Bazley against Temple for masses 1/2, 1 and 200 and charges −2, −1 and 20

In the 3D continuum (ħ = 1), three particles with masses 1/2, 1 and 200 and charges −2, −1 and 20 have
H = p₁² + p₂²/2 + p₃²/400 + 2/r₁₂ − 40/r₁₃ − 20/r₂₃.
E is the bottom of the spectrum at zero total momentum.

Final and intermediate bounds are rounded outwards (lower ones down, upper ones up). Gaps come from the printed bounds.

1. Bazley's projection. Dropping p₃²/400 leaves the masses 1/2 and 1 around a fixed centre. Without 2/r₁₂ the ground state is exp(−20r₁₃ − 20r₂₃), at −400 − 200 = −600, and the next level is 150 higher. That alone gives E ≥ −600. The bare ground state has ⟨r₁₂⟩ = 35/(16·20) = 7/64, so by Cauchy–Schwarz 2/r₁₂ is at least 2/(7/64) times its projector. That lifts this one state and leaves the next level where it is.
E ≥ −600 + min(2/(7/64), 150) = −4072/7 ≥ −581.72. It also shows that H's second level is at least −450.

2. Unscreened exponents. For ψ = exp(−20r₁₃ − 19.9r₂₃),
Hψ/ψ = −599.995025 + 0.1/r₁₃ − 0.0005/r₂₃ + 2/r₁₂ − 1.99·cos θ, with θ the angle at 3.
1/r₁₃ has mean and standard deviation 20, and 1/r₂₃ has 19.9; cos θ has mean 0 and variance 1/3. These are independent. Particle 2's cloud has the potential 1/r − (19.9 + 1/r)e^(−39.8r), and ⟨1/r₁₂²⟩ = ∫k dk/((1 + k²/1600)(1 + k²/1584.04))².
⟨1/r₁₂⟩ = 20·19.9·(20² + 3·20·19.9 + 19.9²)/39.9³ ≈ 12.46866
⟨1/r₁₂²⟩ = 2·398²·796.01/3.99² − 8·398⁴·ln(20/19.9)/3.99³ ≈ 265.3313, so Var(1/r₁₂) ≈ 109.86
⟨1/(r₁₂r₁₃)⟩ = 20²·19.9·59.8/39.9² ≈ 298.9981, so their covariance is about 49.625
⟨1/(r₁₂r₂₃)⟩ = 19.9²·20·59.9/39.9² ≈ 298.0006, so their covariance is about 49.874
⟨cos θ/r₁₂⟩ = 398²/39.9³ ≈ 2.4937
H's mean is −599.995025 + 0.1·20 − 0.0005·19.9 + 2·12.46866, between −573.07 and −573.06, so E ≤ −573.06. Its variance, about (0.1·20)² + (0.0005·19.9)² + 1.99²/3 + 4·109.86 + 0.4·49.625 − 0.002·49.874 − 7.96·2.4937, is at most 444.7.
Temple's inequality, mean − variance/(second level − mean), gives E ≥ −573.07 − 444.7/(573.06 − 450) ≥ −576.69.

3. Screened exponents. For ψ = exp(−19.6r₁₃ − 19r₂₃),
Hψ/ψ = −566.5229 − 0.702/r₁₃ − 0.905/r₂₃ + 2/r₁₂ − 1.862·cos θ.
1/r₁₃ has mean and standard deviation 19.6, and 1/r₂₃ has 19.
⟨1/r₁₂⟩ = 19.6·19·(19.6² + 3·19.6·19 + 19²)/38.6³ ≈ 12.05900
⟨1/r₁₂²⟩ = 2·372.4²·745.16/23.16² − 8·372.4⁴·ln(19.6/19)/23.16³ ≈ 248.1947, so Var(1/r₁₂) ≈ 102.78
⟨1/(r₁₂r₁₃)⟩ = 19.6²·19·57.6/38.6² ≈ 282.1718, so their covariance is about 45.815
⟨1/(r₁₂r₂₃)⟩ = 19²·19.6·58.2/38.6² ≈ 276.3832, so their covariance is about 47.262
⟨cos θ/r₁₂⟩ = 372.4²/38.6³ ≈ 2.4113
H's mean is −566.5229 − 0.702·19.6 − 0.905·19 + 2·12.05900, between −573.36 and −573.35, so E ≤ −573.35. Its variance, about (0.702·19.6)² + (0.905·19)² + 1.862²/3 + 4·102.78 − 2.808·45.815 − 3.62·47.262 − 7.448·2.4113, is at most 579.6.
Temple's inequality gives E ≥ −573.36 − 579.6/(573.35 − 450) ≥ −578.06.

4. Retuned exponents, aimed at Temple's bound. For ψ = exp(−19.8r₁₃ − 19.7r₂₃),
Hψ/ψ = −588.035325 − 0.301/r₁₃ − 0.2015/r₂₃ + 2/r₁₂ − 1.9503·cos θ.
1/r₁₃ has mean and standard deviation 19.8, and 1/r₂₃ has 19.7.
⟨1/r₁₂⟩ = 19.8·19.7·(19.8² + 3·19.8·19.7 + 19.7²)/39.5³ ≈ 12.343655
⟨1/r₁₂²⟩ = 2·390.06²·780.13/3.95² − 8·390.06⁴·ln(19.8/19.7)/3.95³ ≈ 260.03800, so Var(1/r₁₂) ≈ 107.67
⟨1/(r₁₂r₁₃)⟩ = 19.8²·19.7·59.2/39.5² ≈ 293.03812, so their covariance is about 48.634
⟨1/(r₁₂r₂₃)⟩ = 19.7²·19.8·59.3/39.5² ≈ 292.05063, so their covariance is about 48.881
⟨cos θ/r₁₂⟩ = 390.06²/39.5³ ≈ 2.4687
H's mean is −588.035325 − 0.301·19.8 − 0.2015·19.7 + 2·12.343655, between −573.28 and −573.27, so E ≤ −573.27. Its variance, about (0.301·19.8)² + (0.2015·19.7)² + 1.9503²/3 + 4·107.67 − 1.204·48.634 − 0.806·48.881 − 7.8012·2.4687, is at most 366.1.
Temple's inequality gives E ≥ −573.28 − 366.1/(573.27 − 450) ≥ −576.25.

Result: −576.25 ≤ E ≤ −573.35. Relative to the trial state's total binding, 573.35, the gaps are 4.6% (no repulsion), 1.5% (Bazley), 0.58% (Temple, unscreened exponents), 0.82% (Temple, screened exponents) and 0.51% (Temple, retuned exponents). A large basis gives −573.54 (uncertified), 2.71 above the lower bound and 0.19 below the upper. By Eckart's inequality, the ground state's weight in exp(−19.6r₁₃ − 19r₂₃) is at least (573.35 − 450)/(576.25 − 450) ≥ 0.977.

Second case. Three particles with masses 1/2, 1 and 200 and charges −3/2, −1 and 20 have
H = p₁² + p₂²/2 + p₃²/400 + 3/(2r₁₂) − 30/r₁₃ − 20/r₂₃.

1. Bazley's projection. Dropping p₃²/400 leaves the masses 1/2 and 1 around a fixed centre. Without 3/(2r₁₂) the ground state is exp(−15r₁₃ − 20r₂₃), at −225 − 200 = −425, and the next level is 150 higher. That alone gives E ≥ −425. The bare ground state has ⟨r₁₂⟩ = 3/30 + 3/40 − (3·15² + 7·15·20 + 3·20²)/(2·35³) ≤ 0.1287, so by Cauchy–Schwarz 3/(2r₁₂) is at least (3/2)/0.1287 times its projector.
E ≥ −425 + min((3/2)/0.1287, 150) ≥ −413.35. It also shows that H's second level is at least −275.

2. Unscreened exponents. For ψ = exp(−15r₁₃ − 19.9r₂₃),
Hψ/ψ = −424.557525 + 0.075/r₁₃ − 0.0005/r₂₃ + 3/(2r₁₂) − 1.4925·cos θ, with θ the angle at 3.
1/r₁₃ has mean and standard deviation 15, and 1/r₂₃ has 19.9; cos θ has mean 0 and variance 1/3. These are independent. Particle 2's cloud has the potential 1/r − (19.9 + 1/r)e^(−39.8r), and ⟨1/r₁₂²⟩ = ∫k dk/((1 + k²/900)(1 + k²/1584.04))².
⟨1/r₁₂⟩ = 15·19.9·(15² + 3·15·19.9 + 19.9²)/34.9³ ≈ 10.64911
⟨1/r₁₂²⟩ = 2·298.5²·621.01/171.01² − 8·298.5⁴·ln(19.9/15)/171.01³ ≈ 194.3059, so Var(1/r₁₂) ≈ 80.902
⟨1/(r₁₂r₁₃)⟩ = 15²·19.9·54.8/34.9² ≈ 201.4491, so their covariance is about 41.712
⟨1/(r₁₂r₂₃)⟩ = 19.9²·15·49.9/34.9² ≈ 243.3588, so their covariance is about 31.442
⟨cos θ/r₁₂⟩ = 298.5²/34.9³ ≈ 2.0961
H's mean is −424.557525 + 0.075·15 − 0.0005·19.9 + (3/2)·10.64911, between −407.47 and −407.46, so E ≤ −407.46. Its variance, about (0.075·15)² + (0.0005·19.9)² + 1.4925²/3 + (9/4)·80.902 + 0.225·41.712 − 0.0015·31.442 − 4.4775·2.0961, is at most 184.0.
Temple's inequality, mean − variance/(second level − mean), gives E ≥ −407.47 − 184.0/(407.46 − 275) ≥ −408.86.

3. Screened exponents. For ψ = exp(−14.6r₁₃ − 19.6r₂₃),
Hψ/ψ = −406.7333 − 0.727/r₁₃ − 0.302/r₂₃ + 3/(2r₁₂) − 1.4308·cos θ.
1/r₁₃ has mean and standard deviation 14.6, and 1/r₂₃ has 19.6.
⟨1/r₁₂⟩ = 14.6·19.6·(14.6² + 3·14.6·19.6 + 19.6²)/34.2³ ≈ 10.414354
⟨1/r₁₂²⟩ = 2·286.16²·597.32/171² − 8·286.16⁴·ln(19.6/14.6)/171³ ≈ 185.89518, so Var(1/r₁₂) ≈ 77.436
⟨1/(r₁₂r₁₃)⟩ = 14.6²·19.6·53.8/34.2² ≈ 192.17277, so their covariance is about 40.123
⟨1/(r₁₂r₂₃)⟩ = 19.6²·14.6·48.8/34.2² ≈ 234.00903, so their covariance is about 29.888
⟨cos θ/r₁₂⟩ = 286.16²/34.2³ ≈ 2.0471
H's mean is −406.7333 − 0.727·14.6 − 0.302·19.6 + (3/2)·10.414354, between −407.65 and −407.64, so E ≤ −407.64. Its variance, about (0.727·14.6)² + (0.302·19.6)² + 1.4308²/3 + (9/4)·77.436 − 2.181·40.123 − 0.906·29.888 − 4.2924·2.0471, is at most 199.3.
Temple's inequality gives E ≥ −407.65 − 199.3/(407.64 − 275) ≥ −409.16.

4. Retuned exponents, aimed at Temple's bound. For ψ = exp(−14.8r₁₃ − 19.8r₂₃),
Hψ/ψ = −416.5877 − 0.326/r₁₃ − 0.101/r₂₃ + 3/(2r₁₂) − 1.4652·cos θ.
1/r₁₃ has mean and standard deviation 14.8, and 1/r₂₃ has 19.8.
⟨1/r₁₂⟩ = 14.8·19.8·(14.8² + 3·14.8·19.8 + 19.8²)/34.6³ ≈ 10.54249
⟨1/r₁₂²⟩ = 2·293.04²·611.08/173² − 8·293.04⁴·ln(19.8/14.8)/173³ ≈ 190.4791, so Var(1/r₁₂) ≈ 79.335
⟨1/(r₁₂r₁₃)⟩ = 14.8²·19.8·54.4/34.6² ≈ 197.0767, so their covariance is about 41.048
⟨1/(r₁₂r₂₃)⟩ = 19.8²·14.8·49.4/34.6² ≈ 239.4235, so their covariance is about 30.682
⟨cos θ/r₁₂⟩ = 293.04²/34.6³ ≈ 2.0731
H's mean is −416.5877 − 0.326·14.8 − 0.101·19.8 + (3/2)·10.54249, between −407.60 and −407.59, so E ≤ −407.59. Its variance, about (0.326·14.8)² + (0.101·19.8)² + 1.4652²/3 + (9/4)·79.335 − 0.978·41.048 − 0.303·30.682 − 4.3956·2.0731, is at most 148.0.
Temple's inequality gives E ≥ −407.60 − 148.0/(407.59 − 275) ≥ −408.72.

Result: −408.72 ≤ E ≤ −407.64. Relative to the trial state's total binding, 407.64, the gaps are 4.3% (no repulsion), 1.4% (Bazley), 0.30% (Temple, unscreened exponents), 0.37% (Temple, screened exponents) and 0.26% (Temple, retuned exponents). A large basis gives −407.72 (uncertified). By Eckart's inequality, the ground state's weight in exp(−14.6r₁₃ − 19.6r₂₃) is at least (407.64 − 275)/(408.72 − 275) ≥ 0.9919.